Covering a molecule with small reduced density matrices: 4 electrons in 7 orbitals of the singlet [C]=CO

The singlet C₂H₂O (SMILES [C]=CO, with its heavy atoms numbered from the left). It lies in the xy plane. Bond lengths in Å: C1–C2 1.28. We keep 4 electrons in 7 localized RHF/def2-SVP orbitals, and freeze the other 18. Filled in the mean field: 1 = sp(C1), 2 = πz(C1–C2). Empty: 3 = p(C1), 4 = πz*(C1–C2), 5 = outer sp(C1), 6 = outer πz(C1–C2), 7 = outer hybrid(C1) + hybrid(C2). Outer orbitals lie beyond the valence shells.

H = Σ h_pq E_pq + ½ Σ (pq|rs)(E_pq E_rs − δ_qr E_ps), where E_pq = a_p†a_q + b_p†b_q, and a and b annihilate up and down electrons. Our bounds are for this finite model, defined by these rounded integrals, with h_pq = h_qp, (pq|rs) = (qp|rs) = (rs|pq) and all others zero. Repulsion integrals under 10 were replaced by their mean field. All energies are in millihartree.
h11 = −1874, h22 = −1677, h33 = −1641, h44 = −1343, h55 = −890, h66 = −821, h77 = −365, h13 = −20, h15 = 296, h17 = 4, h24 = −209, h26 = 240, h35 = 13, h37 = −18, h46 = 144, h57 = −95
(11|11) = 623, (11|22) = 398, (11|33) = 541, (11|44) = 430, (11|55) = 502, (11|66) = 416, (11|77) = 462, (22|22) = 477, (22|33) = 439, (22|44) = 474, (22|55) = 335, (22|66) = 389, (22|77) = 461, (33|33) = 600, (33|44) = 456, (33|55) = 438, (33|66) = 420, (33|77) = 484, (44|44) = 501, (44|55) = 358, (44|66) = 395, (44|77) = 458, (55|55) = 441, (55|66) = 365, (55|77) = 380, (66|66) = 387, (66|77) = 405, (77|77) = 494
(12|12) = 32, (13|13) = 84, (14|14) = 53, (15|15) = 106, (16|16) = 20, (17|17) = 35, (23|23) = 15, (24|24) = 132, (25|25) = 11, (26|26) = 57, (27|27) = 67, (34|34) = 18, (35|35) = 21, (36|36) = 11, (37|37) = 25, (45|45) = 17, (46|46) = 62, (47|47) = 36, (56|56) = 52, (57|57) = 10, (67|67) = 16
(11|15) = −151, (11|17) = −30, (11|24) = 124, (11|26) = −79, (11|46) = −89, (22|13) = 10, (22|15) = −72, (22|17) = 27, (22|26) = −82, (22|46) = −30, (33|13) = 10, (33|15) = −129, (33|24) = 91, (33|26) = −97, (33|37) = −17, (33|46) = −87, (44|15) = −92, (44|17) = 22, (44|26) = −98, (44|46) = −37, (55|15) = −101, (55|17) = −20, (55|24) = 95, (55|26) = −53, (55|46) = −64, (66|15) = −75, (66|17) = 17, (66|24) = 61, (66|26) = −58, (66|46) = −53, (77|15) = −93, (77|17) = 23, (77|24) = 53, (77|26) = −79, (77|46) = −58
(12|14) = 38, (12|27) = 28, (12|45) = −13, (12|47) = 26, (12|56) = 34, (13|35) = −15, (13|37) = −28, (14|16) = −11, (14|27) = 42, (14|45) = −18, (14|47) = 27, (14|56) = 44, (15|24) = −49, (15|26) = 49, (15|46) = 57, (16|25) = 14, (16|45) = 17, (16|67) = 11, (23|34) = 13, (24|26) = −11, (24|46) = −70, (24|57) = −10, (25|45) = 12, (25|67) = 10, (26|46) = 32, (27|45) = −11, (27|47) = 21, (27|56) = 38, (45|47) = −12, (47|56) = 23

We want to raise a lower bound on the energy E of the lowest singlet by treating small clusters of orbitals exactly. Which clusters should they be, and how much does it matter that they agree where they overlap? The variational 2-RDM (two-electron reduced density matrix) lower bound, or bootstrap, is a semidefinite program. Its unknowns are the one- and two-body moments (expectation values), and it minimizes ⟨H⟩ under conditions that the true state meets. The moments that it finds, the minimizer, need not be those of any state. They can be taken real, and averaged over spin rotations and the changes of orbitals' signs that leave H unchanged. We start with the sum rules ⟨N⟩ = 4, ⟨E_pq N⟩ = 4⟨E_pq⟩ and ⟨S²⟩ = 0, and with ⟨O†O⟩ ≥ 0 for every O that removes two electrons (the P condition), adds two (Q) or moves one (G). At each step we try several further conditions, and keep the cheapest that gains at least half as much as the best.

For orbital 1, say, α1 = a1†a1, β1 = b1†b1, α1′ = 1 − α1, n1 = E11, m1 = 2 − n1, S1 is its spin, and s1 and d1 project on single and double occupation. A configuration lists the number of electrons in each orbital. The upper bound comes from a truncated configuration-interaction (CI) trial state, here multireference CISD (up to two electrons moved from 2200000 or 2002000), at −4530.646. Its main configurations, with their weights rounded down, are 2200000 94.7%, 2002000 2.3%, 0220000 1.3%, 0200200 0.34%, 1101100 0.32%, 1100110 0.21%. We build several such states with the help of full CI, which is affordable here, and pick one with a small error. Full CI also guides the search, by showing how much is left to gain. Numbers are computed in floating point unless they are called proved. Proved bounds are rounded outwards. Unproved energies and gains can be off by 1 in their last digit, as we round them so that they add up. Working uses the printed numbers, an expectation value given without working uses the unrounded moments, and a 0 may be a small number rounded.

Step 1. P, Q and G give −4533.844, which leaves a gap of 3.198. We show a few of the moments, rounded, in units of 10⁻⁵. We mostly pick ones that differ a lot from the trial state's, or that a test below depends on.
moment | meaning | trial state | minimizer
d3 | p(C1) doubly occupied | 1436 | 1643
d7 | orbital 7 doubly occupied | 48 | 95
m1m2 | holes in sp(C1) times holes in πz(C1–C2) | 985 | 3607
m2n3 | holes in πz(C1–C2) times electrons in p(C1) | 219 | 2381
S2·S3 | spin correlation of πz(C1–C2) and p(C1) | 0 | −107
E31² | a pair from sp(C1) to p(C1) | −23511 | −25086
E41² | a pair from sp(C1) to πz*(C1–C2) | −7718 | −10784
Against the trial state, the minimizer changes the terms of H that move no electrons by +5.07. Among the others, it saves most on moving a pair from sp(C1) to πz*(C1–C2) (−1.63), then a pair from sp(C1) to p(C1) (−1.32), then a pair from sp(C1) to outer sp(C1) (−1.27).
With K = n3 + n4 + n5 + n6 + n7 electrons excited, ⟨K(K − 1)⟩/⟨K⟩ would be 1 for double excitations alone. It is 1.04 in the trial state and 1.51 in the minimizer, whose excitations come in larger bunches.

Erdahl's T1 condition is ⟨O†O + OO†⟩ ≥ 0 for any sum O of products of three annihilators. The three-body terms cancel. T2 is like T1, but for products of a creator followed by two annihilators. The negative eigenvalues of the whole T1 matrix, over spin orbitals, add up to −2471 in those units, with most weight on products of the orbitals 224 (25%), 124 (10%), 113 (10%) and 115 (9%). Those of T2 add up to −29765, led by 4†24 (5%), 3†24 (5%), 4†23 (4%) and 1†24 (4%).

To find the numbered tests, we scan thousands of simple inequalities at the minimizer, and pick a few that it breaks, favouring short ones with a large estimated gain.

(1) The spin of p(C1) can't pair fully with πz(C1–C2) and outer πz(C1–C2) at once. They have spin j ≤ 1, and its product with a spin ½ is at least −(j + 1)/2. So S3·(S2 + S6) ≥ −s3.
⟨s3 + S2·S3 + S3·S6⟩ = 46 + (−107) + (−4) = −65, which is impossible. The trial state gives 6.4.

(2) X = α2′ + β7 − α7 takes integer values, so X(X − 1) ≥ 0.
⟨½X(X − 1)⟩ = ⟨α7 − α2′α7 + α2′β7 − α7β7⟩ = 163 − 162 + 68 − 95 = −26, which is impossible. The trial state gives 3.

We can ask that a few orbitals have a positive reduced density matrix, with only the electron numbers and spins that the other orbitals can complete. Its higher moments are new unknowns, shared with any other condition on those orbitals.
A condition's cost is its number of Lagrange multipliers: one for an equation or inequality, and r(r + 1)/2 for each spin block with r rows, which makes 3724 for P, Q and G. Its least eigenvalue is that of its matrix at the current minimizer, in the moments' units, with a row for each distinct product of operators. Its gain is the rise in the bound when we add it and solve again. A density matrix has a row for each allowed state. Higher moments are chosen to make the least eigenvalue as large as possible, even where kept conditions share them.
We rank the small sets of orbitals by an estimate of their gain, and try the leading ones and a few others. Once we have kept two sets of four orbitals, we rank only sets of three, and try a set of four only if a test points to it or it was a runner-up in the last step.
condition | cost | least eigenvalue | gain
density matrix of {2,7} | 15 | −6.3 | 0.081
density matrix of {1,2,7} | 91 | −3.7 | 0.190
density matrix of {1,4,6} | 91 | −6.0 | 0.073
density matrix of {2,3,4} | 91 | −54 | 0.409
density matrix of {2,3,6} | 91 | −5.6 | 0.034
density matrix of {2,4,7} | 91 | −6.0 | 0.221
density matrix of {1,2,4,5} | 507 | −35 | 1.034
density matrix of {1,2,4,7} | 507 | −29 | 1.164
We keep the density matrix of {1,2,4,7}, and the gap falls to 2.034.

T2′ extends T2 by letting each of its two squares add its own single annihilators, on any of the same orbitals, to O. Braces limit O to some orbitals. Doublet or quartet limits O to that spin. An independent density matrix keeps its higher moments to itself, which matters only if it has two or more orbitals in common with another.
How much of that density matrix was needed? Each of these follows from it, and is tried in its place.
condition | cost | least eigenvalue | gain | part of its gain
T1 on {1,2,4,7} | 220 | −177 | 0.151 | 13%
quartet T2 on {1,2,4,7} | 300 | −171 | 0.566 | 49%
density matrices of {1,2,4}, {1,2,7}, {1,4,7} and {2,4,7} | 364 | −43 | 0.876 | 75%
independent density matrices of {1,2,4}, {1,2,7}, {1,4,7} and {2,4,7} | 364 | – | 0.756 | 65%
T2′ on {1,2,4,7} | 2928 | −352 | 0.815 | 70%
T1 on {1,2,4,7} plus T2′ on {1,2,4,7} | 3148 | – | 0.815 | 70%

Step 2.
moment | meaning | trial state | minimizer
d3 | p(C1) doubly occupied | 1436 | 1561
m1m2 | holes in sp(C1) times holes in πz(C1–C2) | 985 | 1792
m2n3 | holes in πz(C1–C2) times electrons in p(C1) | 219 | 744
S2·S3 | spin correlation of πz(C1–C2) and p(C1) | 0 | −33
E62² | a pair from πz(C1–C2) to outer πz(C1–C2) | −4831 | −6833

(3) X = α2′ + β3 − α3 takes integer values, so X(X − 1) ≥ 0.
⟨½X(X − 1)⟩ = ⟨α3 − α2′α3 + α2′β3 − α3β3⟩ = 1570 − 197 + 175 − 1561 = −13, which is impossible. The trial state gives 3.2.

condition | cost | least eigenvalue | gain if independent | gain
density matrix of {2,3} | 15 | −3.3 | – | 0.004
density matrix of {1,2,3} | 91 | −8.7 | 0.103 | 0.104
density matrix of {1,3,4} | 91 | −6.6 | 0.084 | 0.089
density matrix of {2,3,4} | 91 | −3.0 | 0.026 | 0.037
density matrix of {2,3,6} | 91 | −1.8 | – | 0.006
density matrix of {3,4,7} | 91 | 0 | 0.000 | 0.000
density matrix of {1,2,4,5} | 507 | −6.2 | 0.316 | 0.347
density matrix of {1,2,4,6} | 507 | −7.9 | 0.509 | 0.629
We keep the density matrix of {1,2,4,6}, and the gap falls to 1.405.

Step 3. The unit is now 10⁻⁴.
moment | meaning | trial state | minimizer
d3 | p(C1) doubly occupied | 144 | 152
m1 | holes in sp(C1) | 469 | 498
m2 | holes in πz(C1–C2) | 581 | 605
S3·S5 | spin correlation of p(C1) and outer sp(C1) | 0 | 3
E51² | a pair from sp(C1) to outer sp(C1) | −1174 | −1264

The negative eigenvalues of T1 add up to −42, led by 113 (26%), 115 (22%), 224 (11%) and 124 (7%). Those of T2 add up to −728, led by 3†15 (5%), 5†13 (4%), 3†25 (3%) and 4†13 (3%).

(4) W = S2·S3 − 3 S3·S5 vanishes unless p(C1) has an unpaired electron. If only orbital 2 has one too, W ≥ −¾, and if only 5 has, W ≥ −¾. If both have, W is −½ in the quartet and ½ ± ½√13 in the doublets. So, rounding down, W ≥ −(11/8) s3.
⟨(11/8) s3 + S2·S3 − 3 S3·S5⟩ = (11/8)(2) + (−3) − 3(3) = −9.25, which is impossible. The trial state gives 1.

condition | cost | least eigenvalue | gain if independent | gain
density matrix of {1,2,3} | 91 | −0.32 | 0.030 | 0.032
density matrix of {1,3,4} | 91 | −0.22 | 0.011 | 0.025
density matrix of {1,3,5} | 91 | −0.48 | – | 0.053
density matrix of {2,3,5} | 91 | −0.42 | – | 0.046
density matrix of {3,5,7} | 91 | −0.44 | – | 0.054
density matrix of {1,2,4,5} | 507 | −0.32 | 0.175 | 0.255
We keep the density matrix of {1,2,4,5}, and the gap falls to 1.150.

Step 4.
moment | meaning | trial state | minimizer
d3 | p(C1) doubly occupied | 144 | 153
m1 | holes in sp(C1) | 469 | 498
n3 | electrons in p(C1) | 288 | 307
S3·S4 | spin correlation of p(C1) and πz*(C1–C2) | 0 | −4
E51² | a pair from sp(C1) to outer sp(C1) | −1174 | −1235
Against the trial state, the minimizer changes the terms of H that move no electrons by +2.51. Among the others, it saves most on moving a pair from sp(C1) to outer sp(C1) (−0.64), then a pair from sp(C1) to p(C1) (−0.59), then a pair from πz(C1–C2) to outer πz(C1–C2) (−0.56).

(5) W = S3·S4 − S3·S5 vanishes unless p(C1) has an unpaired electron. If only orbital 4 has one too, W ≥ −¾, and if only 5 has, W ≥ −¼. If both have, W is 0 in the quartet and ±½√3 in the doublets. So, rounding down, W ≥ −⅞ s3.
⟨⅞ s3 + S3·S4 − S3·S5⟩ = ⅞(2) + (−4) − 2 = −4.25, which is impossible. The trial state gives 0.6.

condition | cost | least eigenvalue | gain if independent | gain
density matrix of {1,3,4} | 91 | −0.39 | 0.071 | 0.093
density matrix of {1,3,5} | 91 | −0.22 | 0.028 | 0.028
density matrix of {3,4,5} | 91 | −0.24 | 0.048 | 0.049
density matrix of {3,4,7} | 91 | −0.21 | 0.031 | 0.031
density matrix of {3,5,6} | 91 | −0.27 | – | 0.034
density matrix of {3,5,7} | 91 | −0.22 | – | 0.036
The last addition has raised the gain of the density matrix of {1,3,4} from 0.025 to 0.093. We keep the density matrix of {1,3,4}, and the gap falls to 1.057.

In one more step we solve with 5 conditions, but the one that we would keep narrows the gap by only 3%. We stop without it.

These four additions cost 1612. Leaving out each addition in turn would lose 0.556, 0.576, 0.323 and 0.093. For comparison, P, Q and G would leave 1.727 with the density matrices of all triples at a cost of 3185, or 2.186 with all of T1 at a cost of 6958, or 0.276 with all of T2′ at a cost of 74781.

For the conditions that we kept, the Lagrange multipliers write H as a constant plus terms with nonnegative expectation values (a sum-of-squares certificate, too long to print). Rounding them and the trial state, checking in exact arithmetic and rounding the result outwards proves −4531.703 ≤ E ≤ −4530.645.
Evaluating the certificate in the trial state shows where the remaining gap is, rounded so as to add up: 0.208 in P, 0.041 in Q, 0.432 in G, 0.097 in the density matrix of {1,2,4,7}, 0.120 in the density matrix of {1,2,4,6}, 0.140 in the density matrix of {1,2,4,5} and 0.019 in the density matrix of {1,3,4}. Full CI gives −4530.849, so 0.203 of the gap is the trial state's own error.